Raising a lower bound with many small moment matrices: the out-of-plane π electrons of propadienone with its C1–C2 bond stretched to 2.45 Å

Propadienone (C₃H₂O, SMILES C=C=C=O, with its heavy atoms numbered from the left), with its C1–C2 bond stretched from 1.31 to 2.45 Å. Bond lengths in Å: C2–C3 1.27; C3–O 1.17. We keep 4 electrons in 4 atom-centred combinations of RHF/6-31G* orbitals, and freeze the other 24. They are 1 = p(C1), 2 = p(C2), 3 = p(C3), 4 = p(O).

Let a_p and b_p remove an up and a down electron from orbital p, and E_pq = a_p†a_q + b_p†b_q. Then H = Σ h_pq E_pq + ½ Σ (pq|rs) (E_pq E_rs − δ_qr E_ps) is defined by these rounded integrals, with h_pq = h_qp and (pq|rs) = (qp|rs) = (rs|pq). Any others are set to zero. That can drop small repulsion integrals, apart from their mean field, which we add to h. With that and the rounding, this H is only a model of the active space. Energies are in millihartree.
h11 = −836, h22 = −1017, h33 = −1272, h44 = −1512, h12 = −21, h13 = 11, h14 = −6, h23 = −151, h24 = 26, h34 = −182
(11|11) = 568, (11|22) = 210, (11|33) = 142, (11|44) = 110, (22|22) = 602, (22|33) = 343, (22|44) = 208, (33|33) = 662, (33|44) = 391, (44|44) = 823
(12|12) = 2, (23|23) = 6, (34|34) = 7
(11|12) = −12, (11|13) = −2, (11|14) = 5, (11|34) = −2, (22|12) = −13, (22|13) = 2, (22|14) = −2, (22|23) = −6, (22|24) = 10, (22|34) = −9, (33|12) = −3, (33|13) = −2, (33|23) = −11, (33|34) = −3, (44|13) = −4, (44|14) = 7, (44|23) = −12, (44|24) = 9, (44|34) = −9

E₀ is the lowest energy of this finite-basis H for N↑ = 2 up and N↓ = 2 down electrons. Write u_p = a_p†a_p and d_p = b_p†b_p for the occupations. ⟨H⟩ is linear in the moments, the expectation values of normal-ordered products, which make up the reduced density matrices (RDMs). As H is real, we can take the state to be real, so that a product and its adjoint have the same moment. We also average every state over exchanging up and down, so that ⟨d1⟩ = ⟨u1⟩ and so on. Minimizing ⟨H⟩ over all values of the moments that meet a chosen set of necessary conditions is a semidefinite program, and gives a lower bound (the variational 2-RDM method, or bootstrap).

The N-representability conditions that we impose are:
- Sum rules: ⟨(N↑ − 2)X⟩ = ⟨(N↓ − 2)X⟩ = 0, where X is 1, a_p†a_q or b_p†b_q.
- Box bounds: a product of occupations has a moment between 0 and 1, and any other moment is within ±0.5.
- ⟨A†A⟩ ≥ 0 for each single operator A that is a product of one or two creators or annihilators.
- The square O†O has ⟨O†O⟩ ≥ 0 for every real combination O of the operators in a chosen basis, so that their moment matrix ⟨A†B⟩ is positive semidefinite. It has a block for each way of changing N↑ and N↓, up to exchanging them: a†a (with b†b and 1), a†b, aa, ba, a†a†, a†b†, a and a†. Complete blocks give the P (pair), Q (hole pair) and G (particle–hole) conditions.

This H is small enough to diagonalize, so we do that first. To make a trial state, we take the main kets of the exact lowest state, and optimize and round their amplitudes. This trial state, which we don't normalize, gives an upper bound. In its kets, pq creates the singlet pair a_p†b_q† + a_q†b_p†, and pp creates a_p†b_p†.
ψ = 50|12 44⟩ + 35|12 34⟩ + 32|13 44⟩ − 30|14 33⟩ + 16|12 33⟩ − 14|14 23⟩ − 11|14 22⟩ + 9|22 44⟩ + 8|11 34⟩ + 8|11 44⟩ + 7|22 34⟩ + 4|23 44⟩ + 3|11 33⟩ − 3|13 22⟩ − 3|24 33⟩ + 2|22 33⟩
Its energy is U ≈ −3652.577, and its correlation energy, counted from the determinant of its most occupied natural orbitals, is 137. The orbitals hold 1.00, 0.80, 0.83 and 1.38 electrons, each rounded separately. By the gap we mean U minus the lower bound, and by a gain or loss a rise or fall of the lower bound. We also solve with complete blocks beforehand, and use that bound and E₀ to judge our progress and decide when to stop.

We start with an empty basis. The bound is then −4574.

Small matrices are cheaper than large ones, so instead of enlarging that basis we now choose small sets of operators of one type, and require each set's own moment matrix to be positive semidefinite. Sets may overlap. A step can start a new set, extend one, or merge two, and its cost is the number of new entries below the diagonal. At each step we look for moves that would rule out the current minimizer, and shortlist them by cheap estimates that use ψ. We try each candidate by solving again, and keep the one that gains most for its cost. Those that we show or work through are picked afterwards: the best of each sort of move, and a random sample of the others. Choices are made before rounding, and ties or very near ties are broken arbitrarily. Gains, losses and computed bounds follow from the rounded gaps, so a very small gain or loss shows as zero. Moments, matrix entries, weights and other diagnostics are each rounded from unrounded values, so they can disagree in the last digits, or show as zero when small. Numbers are computed in floating point unless they are called proved. Proved bounds are rounded outwards, and the windows between them come from the printed numbers. By the minimizer we mean the optimal moments, taken near their analytic centre if they aren't unique.

Steps 1 to 10, showing only what we keep:
step | gap | choice | cost | gain
1 | 921 | start {a2, a3, a4} | 3 | 140
2 | 781 | start {u2, a2†a4} | 1 | 73
3 | 708 | start {b2a1, b2a2} | 1 | 26
4 | 682 | start {a1†b2†, a2†b2†} | 1 | 48
5 | 634 | start {a1†b2, a1†b3} | 1 | 22
6 | 612 | start {a4a2, a4a3} | 1 | 20
7 | 592 | start {b1a1, b2a1} | 1 | 19
8 | 573 | start {a2a1, a3a1} | 1 | 20
9 | 553 | start {b2a1, b4a1} | 1 | 17
10 | 536 | start {a2†, a3†, a4†} | 3 | 45

The dual solution is a certificate: it writes ⟨H⟩ as the bound plus nonnegative terms, such as weighted squares. A term's slack is its value in ψ, so the slacks add up to the gap and show where the bound, or ψ, falls short. In a tight certificate, an operator's square can therefore have a large weight only if the operator nearly annihilates ψ. A certificate's split into squares isn't unique, so squares that we quote in different places can come from different splits.

Step 11. The gap is 491. We try 22 candidates, and show 7.
Slack in each block or other part of the certificate, leaving out any that rounds to zero: box bounds 181, single operators 93, a†b 49, aa 11, ba 92, a†b† 23, a 27, a† 15.
Terms with most slack, taking at most one from each block: the square of b2a1 − 0.08 b4a1 with weight 218 has 84; the square of a1†b3 − 0.09 a1†b2 with weight 251 has 49; the square of a3†b3† with weight 136 has 41.
candidate | a violated O | ⟨O†O⟩ | in ψ | cost | gain
add d3 to {u2, a2†a4} | a2†a4 − 0.6 d3 | −0.38 | 0.54 | 2 | 17
start {a3†b2, a3†b4} | a3†b2 + 0.6 a3†b4 | −0.42 | 0.32 | 1 | 16
start {a3†b2, a4†b2} | a3†b2 + a4†b2 | −1.0 | 0.04 | 1 | 13
start {a4†b1, a4†b3} | a4†b1 + 0.8 a4†b3 | −1.3 | 0.18 | 1 | 7
start {a3a2, a4a2} | a3a2 − 0.6 a4a2 | −0.44 | 0.013 | 1 | 13
start {a1†b4†, a3†b4†} | a3†b4† − 0.8 a1†b4† | −1.3 | 0.39 | 1 | 7
start {a3†b2†, a3†b4†} | a3†b4† − 0.6 a3†b2† | −0.42 | 0.30 | 1 | 16
We start {a3†b2, a3†b4}.

Step 12. The gap is 475. We try 22 candidates, and show 7.
The off-diagonal moments that lower the minimizer's energy most, relative to ψ, are ⟨a3†a4⟩ = 0.42 (0.38 in ψ; coefficient −728 in ⟨H⟩, counting every term with this moment), ⟨a1†a3⟩ = −0.5 (0.04 in ψ; coefficient 44 in ⟨H⟩), ⟨a2†a3⟩ = 0.28 (0.24 in ψ; coefficient −604 in ⟨H⟩) and ⟨d2a2†a4⟩ = −0.5 (0.03 in ψ; coefficient 40 in ⟨H⟩).
The minimizer has ⟨a1†a3⟩ = −0.5 (0.04 in ψ; coefficient 44 in ⟨H⟩), ⟨u1⟩ = 0.5, ⟨u3⟩ = 0.50, ⟨u4⟩ = 0.5, ⟨u1u4⟩ = 0, ⟨u3u4⟩ = 0.04 and ⟨u4a1†a3⟩ = 0. For O = a1†a4† − a3†a4†,
⟨O†O⟩ = [1 − ⟨u1⟩ − ⟨u4⟩ + ⟨u1u4⟩] + [1 − ⟨u3⟩ − ⟨u4⟩ + ⟨u3u4⟩] − 2[⟨u4a1†a3⟩ − ⟨a1†a3⟩] = 0.00 + 0.04 − 1.00 = −0.96, against 0.09 in ψ.
candidate | a violated O | ⟨O†O⟩ | in ψ | cost | gain
merge {b2a1, b2a2} and {b1a1, b2a1} | b1a1 + b2a2 | −1.0 | 0.06 | 1 | 2
add a4†b2 to {a3†b2, a3†b4} | a3†b2 + a4†b2 | −1.0 | 0.04 | 2 | 13
start {b1†b3, b1†b4} | b1†b3 − 0.6 b1†b4 | −0.38 | 0.18 | 1 | 10
start {b3a4, b4a4} | b3a4 − b4a4 | −1.0 | 0.13 | 1 | 13
start {a1†a4†, a3†a4†} | a1†a4† − a3†a4† | −1.0 | 0.09 | 1 | 12
start {a2†b2†, a2†b3†} | a2†b2† + 0.7 a2†b3† | −0.85 | 0.13 | 1 | 14
start {a4†b1†, a4†b3†} | a4†b3† − 0.8 a4†b1† | −1.3 | 0.39 | 1 | 7
We start {a2†b2†, a2†b3†}.

Step 13. The gap is 461. We try 23 candidates, and show 8.
The minimizer has ⟨u4d4⟩ = 0 (0.41 in ψ), ⟨d4a3†a4⟩ = 0.5 (0.30 in ψ; coefficient −36 in ⟨H⟩) and ⟨u3d4⟩ = 0.02 (0.32 in ψ). For O = b3a4 − b4a4,
⟨O†O⟩ = ⟨u3d4⟩ + ⟨u4d4⟩ − 2⟨d4a3†a4⟩ = 0.02 + 0.00 − 1.00 = −0.98, against 0.13 in ψ.
candidate | a violated O | ⟨O†O⟩ | in ψ | cost | gain
merge {b2a1, b2a2} and {b1a1, b2a1} | b1a1 + b2a2 | −1.0 | 0.06 | 1 | 2
add a3a2 to {a2a1, a3a1} | a2a1 − a3a2 | −1.0 | 0.09 | 2 | 18
start {b1†b3, b1†b4} | b1†b3 − 0.6 b1†b4 | −0.38 | 0.18 | 1 | 10
start {a4†b1, a4†b3} | a4†b1 + 0.8 a4†b3 | −1.3 | 0.18 | 1 | 8
start {a3a2, a4a2} | a3a2 − 0.6 a4a2 | −0.44 | 0.013 | 1 | 14
start {b4a3, b3a4, b4a4} | b4a3 + b3a4 − b4a4 | −3.0 | 0.25 | 3 | 20
start {b3a4, b4a4} | b3a4 − b4a4 | −1.0 | 0.13 | 1 | 14
start {a1†b4†, a3†b4†} | a3†b4† − 0.8 a1†b4† | −1.3 | 0.39 | 1 | 8
We start {a3a2, a4a2}.

Step 14. The gap is 447. We try 24 candidates, and show 6.
The minimizer has ⟨a1†b1†b2a2⟩ = −0.5 (0.01 in ψ; coefficient 4 in ⟨H⟩), ⟨u1d1⟩ = 0.00 and ⟨u2d2⟩ = 0.00. For O = b1a1 + b2a2,
⟨O†O⟩ = ⟨u1d1⟩ + ⟨u2d2⟩ + 2⟨a1†b1†b2a2⟩ = 0.00 + 0.00 − 1.00 = −1.00, against 0.06 in ψ.
candidate | a violated O | ⟨O†O⟩ | in ψ | cost | gain
merge {b2a1, b2a2} and {b1a1, b2a1} | b1a1 + b2a2 | −1.0 | 0.06 | 1 | 2
add a3a2 to {a2a1, a3a1} | a2a1 − a3a2 | −1.0 | 0.09 | 2 | 17
start {a3a1, a4a1} | a4a1 − 0.6 a3a1 | −0.30 | 0.074 | 1 | 38
start {b1a1, b2a2} | b1a1 + b2a2 | −1.0 | 0.06 | 1 | 2
start {b4a3, b3a4} | b4a3 + b3a4 | −1.0 | 1.0 | 1 | 7
start {b4a3, b3a4, b4a4} | b4a3 + b3a4 − b4a4 | −3.0 | 0.25 | 3 | 20
We start {a3a1, a4a1}.

Step 15. The gap is 409. We try 23 candidates, and show 6.
The minimizer has ⟨a1†a3⟩ = −0.5 (0.04 in ψ; coefficient 44 in ⟨H⟩), ⟨d4a1†a3⟩ = 0.5 (0.02 in ψ; coefficient −16 in ⟨H⟩), ⟨u1⟩ = 0.50, ⟨u3⟩ = 0.50, ⟨u1d4⟩ = 0.49 and ⟨u3d4⟩ = 0.02. For O = a4†b1 + 0.8 a4†b3,
⟨O†O⟩ = [⟨u1⟩ − ⟨u1d4⟩] + 0.64[⟨u3⟩ − ⟨u3d4⟩] + 1.6[⟨a1†a3⟩ − ⟨d4a1†a3⟩] = 0.01 + 0.31 − 1.60 = −1.28, against 0.18 in ψ.
candidate | a violated O | ⟨O†O⟩ | in ψ | cost | gain
merge {b2a1, b2a2} and {b1a1, b2a1} | b1a1 + b2a2 | −1.0 | 0.06 | 1 | 2
add a4†b2 to {a3†b2, a3†b4} | a3†b2 + a4†b2 | −1.0 | 0.04 | 2 | 13
start {a3†b2, a4†b2} | a3†b2 + a4†b2 | −1.0 | 0.04 | 1 | 13
start {a4†b1, a4†b3} | a4†b1 + 0.8 a4†b3 | −1.3 | 0.18 | 1 | 7
start {b3a3, b4a4} | b3a3 + b4a4 | −1.0 | 0.73 | 1 | 7
start {b3a4, b4a4} | b3a4 − b4a4 | −1.0 | 0.13 | 1 | 13
We start {a3†b2, a4†b2}.

Step 16. The gap is 396. We try 24 candidates, and show 6.
The minimizer has ⟨u2a1†a3⟩ = −0.5 (−0.01 in ψ; coefficient 8 in ⟨H⟩), ⟨u1u2⟩ = 0.06 and ⟨u2u3⟩ = 0.14. For O = a2a1 − 0.9 a3a2,
⟨O†O⟩ = ⟨u1u2⟩ + 0.81⟨u2u3⟩ + 1.8⟨u2a1†a3⟩ = 0.06 + 0.11 − 0.90 = −0.73, against 0.077 in ψ.
candidate | a violated O | ⟨O†O⟩ | in ψ | cost | gain
merge {b2a1, b2a2} and {b1a1, b2a1} | b1a1 + b2a2 | −1.0 | 0.06 | 1 | 2
add a1†b2 to {a3†b2, a4†b2} | a4†b2 + 0.6 a1†b2 | −0.43 | 0.20 | 2 | 21
start {a1†b3, a1†b4} | a1†b3 − a1†b4 | −1.2 | 0.03 | 1 | 3
start {a2†b3, a2†b4} | a2†b3 − a2†b4 | −0.78 | 0.29 | 1 | 65
start {a2a1, a3a2} | a2a1 − 0.9 a3a2 | −0.73 | 0.077 | 1 | 10
start {b3a3, b3a4, b4a4} | b3a3 − b3a4 + b4a4 | −3.0 | 0.18 | 3 | 46
We start {a2†b3, a2†b4}.

Step 17. The gap is 331. We try 22 candidates, and show 7.
Off the diagonal, the energy is lowered most by ⟨a2†a3⟩ = 0.31 (0.24 in ψ; coefficient −604 in ⟨H⟩), ⟨a1†a3⟩ = −0.5 (0.04 in ψ; coefficient 44 in ⟨H⟩), ⟨d2a2†a4⟩ = −0.5 (0.03 in ψ; coefficient 40 in ⟨H⟩) and ⟨a1†a2⟩ = 0.36 (0.14 in ψ; coefficient −84 in ⟨H⟩).
candidate | a violated O | ⟨O†O⟩ | in ψ | cost | gain
merge {b2a1, b2a2} and {b1a1, b2a1} | b1a1 + 0.9 b2a2 | −0.85 | 0.051 | 1 | 2
add a2a1 to {a3a2, a4a2} | a2a1 − a3a2 | −0.90 | 0.092 | 2 | 16
start {b3a3, b4a4} | b3a3 + 0.8 b4a4 | −0.68 | 0.54 | 1 | 7
start {a1†b1†, a1†b2†} | a1†b1† + 0.7 a1†b2† | −0.36 | 0.14 | 1 | 25
start {a1†b4†, a3†b4†} | a1†b4† − a3†b4† | −1.5 | 0.48 | 1 | 6
start {a3†b3†, a4†b4†} | a3†b3† + a4†b4† | −1.0 | 0.52 | 1 | 7
start {a4†b1†, a4†b3†} | a4†b1† − a4†b3† | −1.5 | 0.48 | 1 | 6
We start {a1†b1†, a1†b2†}.

Step 18. The gap is 306. We try 20 candidates, and show 7.
candidate | a violated O | ⟨O†O⟩ | in ψ | cost | gain
merge {b2a1, b2a2} and {b1a1, b2a1} | b1a1 + b2a2 | −1.0 | 0.06 | 1 | 2
add a1†b2 to {a3†b2, a4†b2} | a4†b2 + 0.9 a1†b2 | −0.66 | 0.22 | 2 | 16
add a2a1 to {a3a2, a4a2} | a2a1 − a3a2 | −0.90 | 0.092 | 2 | 16
start {a2a1, a3a2} | a2a1 − a3a2 | −0.90 | 0.092 | 1 | 11
start {b2a2, b3a3} | b2a2 + b3a3 | −1.0 | 0.23 | 1 | 6
start {b4a3, b4a4} | b4a4 − 0.9 b4a3 | −0.49 | 0.13 | 1 | 8
start {a3†b3†, a4†b4†} | a3†b3† + a4†b4† | −1.0 | 0.52 | 1 | 7
We start {a2a1, a3a2}.

Step 19. The gap is 295.1. We try 22 candidates, and show 8.
Slack by part: box bounds 114, single operators 58, a†b 71, aa 23, ba 20, a†b† 2, a 7.
The minimizer has ⟨d2a1†a3⟩ = −0.5 (0.01 in ψ; coefficient 8 in ⟨H⟩), ⟨u1d2⟩ = 0.20 and ⟨u2d3⟩ = 0.26. For O = b2a1 + 0.9 b2a3,
⟨O†O⟩ = ⟨u1d2⟩ + 0.81⟨u2d3⟩ + 1.8⟨d2a1†a3⟩ = 0.20 + 0.21 − 0.90 = −0.49, against 0.53 in ψ.
candidate | a violated O | ⟨O†O⟩ | in ψ | cost | gain
merge {b2a1, b2a2} and {b1a1, b2a1} | b1a1 + b2a2 | −1.0 | 0.06 | 1 | 2.0
add a1†b4 to {a1†b2, a1†b3} | a1†b3 − 0.9 a1†b4 | −1.1 | 0.02 | 2 | 5.9
add a1†b2 to {a3†b2, a4†b2} | a4†b2 + 0.9 a1†b2 | −0.66 | 0.22 | 2 | 16.0
start {a1†b3, a4†b3} | a1†b3 + 0.9 a4†b3 | −0.68 | 0.30 | 1 | 6.3
start {a4†b1, a4†b3} | a4†b1 + a4†b3 | −1.6 | 0.22 | 1 | 6.6
start {b2a1, b2a3} | b2a1 + 0.9 b2a3 | −0.49 | 0.53 | 1 | 5.9
start {b3a4, b4a4} | b4a4 − 0.9 b3a4 | −0.49 | 0.13 | 1 | 7.5
start {a1†b4†, a4†b4†} | a4†b4† + 0.8 a1†b4† | −0.63 | 0.19 | 1 | 13.9
We start {a1†b4†, a4†b4†}.

Step 20. The gap is 281.2. We try 22 candidates, and show 6.
candidate | a violated O | ⟨O†O⟩ | in ψ | cost | gain
merge {b1a1, b2a1} and {b2a1, b4a1} | b1a1 + 0.7 b4a1 | −0.52 | 0.19 | 1 | 10.9
add b4a1 to {b1a1, b2a1} | b1a1 + 0.7 b4a1 | −0.52 | 0.19 | 2 | 10.9
start {b1a1, b4a1} | b1a1 + 0.7 b4a1 | −0.52 | 0.19 | 1 | 9.0
start {b2a2, b3a3} | b2a2 + b3a3 | −1.0 | 0.23 | 1 | 6.0
start {b4a3, b4a4} | b4a4 − 0.9 b4a3 | −0.49 | 0.13 | 1 | 7.5
start {a4†b1†, a4†b3†} | a4†b1† − a4†b3† | −1.5 | 0.48 | 1 | 6.1
We merge {b1a1, b2a1} and {b2a1, b4a1}.

Step 21. The gap is 270.3. We try 21 candidates, and show 5.
The minimizer has ⟨a2†b2†b3a3⟩ = −0.5 (0.04 in ψ; coefficient 12 in ⟨H⟩), ⟨u2⟩ = 0.42, ⟨u3⟩ = 0.5, ⟨u2d2⟩ = 0.02 and ⟨u3d3⟩ = 0. For O = a3†b3† + 0.8 a2†b2†,
⟨O†O⟩ = [1 − 2⟨u3⟩ + ⟨u3d3⟩] + 0.64[1 − 2⟨u2⟩ + ⟨u2d2⟩] + 1.6⟨a2†b2†b3a3⟩ = 0.00 + 0.12 − 0.80 = −0.68, against 0.51 in ψ.
candidate | a violated O | ⟨O†O⟩ | in ψ | cost | gain
add a3†b3† to {a2†b2†, a2†b3†} | a3†b3† + 0.8 a2†b2† | −0.68 | 0.51 | 2 | 7.8
add a3†b3† to {a1†b4†, a4†b4†} | a3†b3† + a4†b4† | −1.0 | 0.52 | 2 | 7.0
start {b1a1, b2a2} | b1a1 + b2a2 | −1.0 | 0.06 | 1 | 2.0
start {b2a1, b2a3} | b2a1 + 0.9 b2a3 | −0.49 | 0.53 | 1 | 6.0
start {b4a3, b4a4} | b4a4 − 0.9 b4a3 | −0.49 | 0.13 | 1 | 7.5
We start {b4a3, b4a4}.

Step 22. The gap is 262.8. We try 20 candidates, and show 9.
The minimizer has ⟨a1†a3⟩ = −0.5 (0.04 in ψ; coefficient 44 in ⟨H⟩), ⟨d4a1†a3⟩ = 0.5 (0.02 in ψ; coefficient −16 in ⟨H⟩), ⟨u1⟩ = 0.50, ⟨u3⟩ = 0.5, ⟨u4⟩ = 0.60, ⟨u1d4⟩ = 0.35 and ⟨u3d4⟩ = 0.30. For O = a1†b4† − a3†b4†,
⟨O†O⟩ = [1 − ⟨u1⟩ − ⟨u4⟩ + ⟨u1d4⟩] + [1 − ⟨u3⟩ − ⟨u4⟩ + ⟨u3d4⟩] − 2[⟨d4a1†a3⟩ − ⟨a1†a3⟩] = 0.25 + 0.20 − 2.00 = −1.55, against 0.48 in ψ.
candidate | a violated O | ⟨O†O⟩ | in ψ | cost | gain
merge {a1†b2†, a2†b2†} and {a1†b1†, a1†b2†} | a1†b1† + 0.8 a2†b2† | −0.66 | 0.18 | 1 | 2.0
add b3a3 to {b4a3, b4a4} | b3a3 + 0.8 b4a4 | −0.68 | 0.54 | 2 | 9.0
start {u2, b3†b1} | b3†b1 + 0.8 u2 | −0.35 | 0.57 | 1 | 4.8
start {b1a1, b2a2} | b1a1 + b2a2 | −1.0 | 0.06 | 1 | 2.0
start {b1a2, b3a2} | b1a2 + 0.9 b3a2 | −0.50 | 0.53 | 1 | 6.1
start {a1†b4†, a3†b4†} | a1†b4† − a3†b4† | −1.6 | 0.48 | 1 | 6.2
start {a2†b2†, a3†b3†} | a3†b3† + 0.8 a2†b2† | −0.67 | 0.51 | 1 | 5.9
start {a3†b3†, a4†b4†} | a3†b3† + a4†b4† | −1.0 | 0.52 | 1 | 7.0
start {a4†b1†, a4†b3†} | a4†b1† − a4†b3† | −1.5 | 0.48 | 1 | 6.2
We start {a3†b3†, a4†b4†}.

Step 23. The gap is 255.8. We try 21 candidates, and show 8.
candidate | a violated O | ⟨O†O⟩ | in ψ | cost | gain
merge {a1†b2†, a2†b2†} and {a1†b1†, a1†b2†} | a1†b1† + 0.8 a2†b2† | −0.66 | 0.18 | 1 | 2.0
add b2a3 to {b2a1, b2a2} | b2a1 + 0.9 b2a3 | −0.50 | 0.53 | 2 | 9.6
add a3†b3† to {a2†b2†, a2†b3†} | a3†b3† + 0.8 a2†b2† | −0.67 | 0.51 | 2 | 7.8
start {a3†a1, d2} | a3†a1 + 0.8 d2 | −0.35 | 0.57 | 1 | 4.8
start {a1†b2, a3†b2} | a3†b2 − 0.9 a1†b2 | −0.57 | 0.28 | 1 | 7.0
start {b1a1, b2a2} | b1a1 + b2a2 | −1.0 | 0.06 | 1 | 2.0
start {b2a1, b2a3} | b2a1 + 0.9 b2a3 | −0.50 | 0.53 | 1 | 6.1
start {a4†b1†, a4†b3†} | a4†b1† − a4†b3† | −1.5 | 0.48 | 1 | 6.2
We start {a1†b2, a3†b2}.

Step 24. The gap is 248.8. We try 21 candidates, and show 7.
Terms with most slack: the square of a2†b4 − 0.99 a2†b3 with weight 155 has 45; the square of a3†b3† + 0.06 a4†b4† with weight 114 has 36.
The minimizer has ⟨u2a1†a4⟩ = 0.5 (−0.01 in ψ; coefficient −8 in ⟨H⟩), ⟨u1u2⟩ = 0.05 and ⟨u2u4⟩ = 0.31. For O = a2a1 + 0.8 a4a2,
⟨O†O⟩ = ⟨u1u2⟩ + 0.64⟨u2u4⟩ − 1.6⟨u2a1†a4⟩ = 0.05 + 0.20 − 0.80 = −0.55, against 0.22 in ψ.
candidate | a violated O | ⟨O†O⟩ | in ψ | cost | gain
merge {a3a2, a4a2} and {a2a1, a3a2} | a2a1 + 0.8 a4a2 | −0.55 | 0.22 | 1 | 4.9
add b3a4 to {b4a3, b4a4} | b4a3 + b3a4 − 0.8 b4a4 | −1.0 | 0.35 | 2 | 8.0
add a3†b3† to {a1†b2†, a2†b2†} | a3†b3† + 0.8 a2†b2† | −0.67 | 0.51 | 2 | 5.9
start {a1†b3, a2†b3} | a1†b3 + 0.8 a2†b3 | −0.59 | 0.28 | 1 | 4.6
start {a4†b1, a4†b2} | a4†b2 − 0.9 a4†b1 | −0.77 | 0.16 | 1 | 5.1
start {b2a2, b3a3} | b2a2 + b3a3 | −1.0 | 0.23 | 1 | 6.0
start {a2†b2†, a3†b3†} | a3†b3† + 0.8 a2†b2† | −0.67 | 0.51 | 1 | 5.9
We start {b2a2, b3a3}.

Steps 25 to 29, showing only what we keep:
step | gap | choice | cost | gain
25 | 242.8 | start {a4†b1, a4†b2} | 1 | 5.1
26 | 237.7 | add a3†b4† to {a1†b4†, a4†b4†} | 2 | 14.4
27 | 223.3 | start {a2†b1, a3†b1} | 1 | 10.7
28 | 212.6 | add b3a4 to {b4a3, b4a4} | 2 | 11.1
29 | 201.5 | start {a3†b4†, a4†b3†} | 1 | 10.8

We stop here to keep the program small. We end with 25 sets and 35 entries, for which the bound is −3843.3 and the gap is 190.7:
set | loss if removed
u2, a2†a4 | 0.0
a1†b2, a1†b3 | 29.2
a3†b2, a3†b4 | 15.2
a3†b2, a4†b2 | 10.9
a2†b3, a2†b4 | 0.0
a1†b2, a3†b2 | 5.8
a4†b1, a4†b2 | 3.5
a2†b1, a3†b1 | 14.3
a4a2, a4a3 | 43.5
a2a1, a3a1 | 30.6
a3a2, a4a2 | 30.2
a3a1, a4a1 | 16.6
a2a1, a3a2 | 11.2
b2a1, b2a2 | 16.4
b1a1, b2a1, b4a1 | 54.9
b2a2, b3a3 | 6.0
b4a3, b3a4, b4a4 | 38.5
a1†b2†, a2†b2† | 0.0
a2†b2†, a2†b3† | 11.4
a1†b1†, a1†b2† | 22.5
a3†b3†, a4†b4† | 6.9
a1†b4†, a3†b4†, a4†b4† | 55.2
a3†b4†, a4†b3† | 10.8
a2, a3, a4 | 42.8
a2†, a3†, a4† | 0.0
Merging all the sets of each type would take 131 entries and leave a gap of 89.0.

Completing every block, which gives all of P, Q and G, would leave a gap of 2.848. Adding the T1 and T2 conditions as well, ⟨O†O + OO†⟩ ≥ 0 for every cubic O, would leave 0.798.

For a proof in whole numbers, we take the conditions that we chose, and leave out operators or split blocks wherever that loses little. We then search for whole numbers near their sum-of-squares certificate for ⟨H⟩, by lattice reduction and simulated annealing. Each Gram matrix Z below is given by its lower triangle. It is positive semidefinite, since in Gaussian elimination no pivot is negative, and a zero pivot has only zeros beside it, and so Σ Z_AB ⟨A†B⟩ ≥ 0.

a1†b3: 124
a1†b2: −84 57
Pivots: 124, 0.10

a3†b2: 30
a3†b4: 18 11
Pivots: 30, 0.20

a3†b2: 20
a4†b2: 14 10
Pivots: 20, 0.20

a3†b2: 11
a1†b2: −8 6
Pivots: 11, 0.18

a4†b2: 7
a4†b1: −6 6
Pivots: 7, 0.86

a3†b1: 105
a2†b1: 62 37
Pivots: 105, 0.39

a4a3: 265
a4a2: −166 104
Pivots: 265, 0.02

a2a1: 451
a3a1: −142 45
Pivots: 451, 0.29

a3a2: 286
a4a2: −108 41
Pivots: 286, 0.22

a4a1: 148
a3a1: −94 60
Pivots: 148, 0.30

a2a1: 18
a3a2: −12 10
Pivots: 18, 2

b2a2: 206
b2a1: −20 2
Pivots: 206, 0.06

b1a1: 322
b2a1: −66 34
b4a1: 10 −18 13
Pivots: 322, 20, 0.26

b3a3: 122
b2a2: 6 11
Pivots: 122, 11

b4a4: 206
b4a3: −110 59
b3a4: −109 58 58
Pivots: 206, 0.26, 0.17

a2†b2†: 17
a2†b3†: 10 6
Pivots: 17, 0.12

a1†b1†: 116
a1†b2†: 48 20
Pivots: 116, 0.14

a3†b3†: 22
a4†b4†: 7 5
Pivots: 22, 2.8

a4†b4†: 525
a3†b4†: 205 92
a1†b4†: 14 −4 8
Pivots: 525, 12, 0.13

a3†b4†: 51
a4†b3†: −51 51
Pivots: 51, 0

a3: 121
a2: −110 100
a4: −77 70 49
Pivots: 121, 0, 0

Sum rules: (N↑ − 2)(−1450 − 126 u1 − 16 a1†a3 − 4 a1†a4 + 73 u2 + 284 a2†a3 + 305 u3 + 180 a3†a4 + 198 u4 + 118 d1 − 12 b1†b2 − 8 b1†b3 + 346 d2 − 44 b2†b3 + 36 b2†b4 + 395 d3 − 8 b3†b4 + 87 d4)
Subtract the averages of all these from ⟨H⟩. For example, these coefficients of ⟨H⟩ split as follows:
⟨a1†a2⟩: −84 = −12 (a†b) − 96 (a†b†) + 24 (sum rules)
⟨a2†a3⟩: −604 = −168 (a†b) − 20 (a†b†) − 220 (a) − 196 (sum rules)
⟨a3†a4⟩: −728 = −410 (a†b†) − 154 (a) − 164 (sum rules)
⟨u2a3†a4⟩: −36 = −216 (aa) + 180 (sum rules)
⟨d2a3†a4⟩: −36 = −28 (a†b) − 8 (sum rules)
⟨u4a2†a3⟩: −48 = −332 (aa) + 284 (sum rules)
⟨d3a2†a3⟩: −44 = −44 (sum rules)
⟨d4a2†a3⟩: −48 = −44 (sum rules) − 4 (remainder)
⟨d4a3†a4⟩: −36 = −438 (ba) + 410 (a†b†) − 8 (sum rules)
The remainder is −3813 + 12⟨u1d1⟩ + 22⟨u2d2⟩ + 123⟨u3d3⟩ + 4⟨a1†a3⟩ − 12⟨u3a1†a2⟩ − 4⟨u2a1†a4⟩ + 4⟨u3a1†a4⟩ − 8⟨d2a1†a4⟩ + 4⟨d2a2†a4⟩ − 4⟨d4a2†a3⟩ − 4⟨d3a3†a4⟩ + 4⟨a1†b2†b1a2⟩ + 4⟨a1†b1†b2a2⟩ + 12⟨a2†b3†b2a3⟩, which by the box bounds is at least −3845.
So E₀ ≥ −3845. The computed bound was −3843.3, so this shorter proof gives up 1.7.

With the trial state, we have proved −3845.0 ≤ E₀ ≤ −3652.5, a window of 192.5, or 1.4 times ψ's correlation energy. Our earlier diagonalization gave E₀ ≈ −3653.4, so the lower bound is off by 191.6 and the upper by 0.9.